Temple's inequality for a sextic single well

A particle on the line has H = −d²/dx² + V with V = 9x⁶ + 4x² + x/4 (ħ²/2m = 1). E₀ is its lowest energy. Enclose E₀ from the mean and variance of H in simple states, with a proved bound on the next level.

Bounds are rounded outwards (lower ones down, upper ones up), and energy variances are rounded up. Gaps and percentages come from the rounded numbers as printed.

Let E₁ be the next level. The harmonic potential V₀ = 9x² has levels eₙ = 3(2n + 1). Since
  V − V₀ + 7/4 = 9x⁶ − 5x² + x/4 + 7/4 = (x + 2/3)²[(x − 2/3)²(9x² + 8) + 13/48] + (1/16)(x − 8/9)² ≥ 0
min–max gives E₁ ≥ 9 − 7/4 = 29/4.

If E₁ ≥ ρ, then (H − E₀)(H − ρ) ≥ 0, so a state of mean energy η < ρ and variance σ² gives Temple's bounds η − σ²/(ρ − η) ≤ E₀ ≤ η. Take ρ = 29/4.

For ψ = φ = e^(−15x²/8), (H − 3)ψ = (9x⁶ − 161x²/16 + x/4 + 3/4)φ. Averaging over the normalized φ², x is Gaussian with mean 0 and variance 2/15, so ⟨x⟩ = 0, ⟨x²⟩ = 2/15, ⟨x³⟩ = 0, ⟨x⁴⟩ = 4/75, ⟨x⁶⟩ = 8/225, ⟨x⁷⟩ = 0, ⟨x⁸⟩ = 112/3375 and ⟨x¹²⟩ = 4928/84375. Then
  (ψ, (H − 3)ψ) = ⟨9x⁶ − 161x²/16 + x/4 + 3/4⟩ = 8/25 − 161/120 + 3/4 = −163/600
  ‖(H − 3)ψ‖² = ⟨81x¹² − 1449x⁸/8 + 9x⁷/2 + 27x⁶/2 + 25921x⁴/256 − 161x³/32 − 481x²/32 + 3x/8 + 9/16⟩ = 14784/3125 − 2254/375 + 12/25 + 25921/4800 − 481/240 + 9/16 = 631751/200000
so η = 3 − 163/600 = 1637/600 and σ² = 631751/200000 − (163/600)² < 3.09. Thus E₀ ≥ 1637/600 − 3.09/(29/4 − 1637/600) > 2.04.

So 2.04 ≤ E₀ ≤ 2.73, a gap of 26% of the zero-point energy (2.64). Numerically (uncertified) E₀ ≈ 2.641. On the same scale the lower bound misses it by 23%, and the upper by 3.4%. By Eckart's inequality this state has a squared overlap of at least (ρ − η)/(ρ − E₀) ≥ (2713/600)/(29/4 − 2.04) ≥ 0.86 with the true one.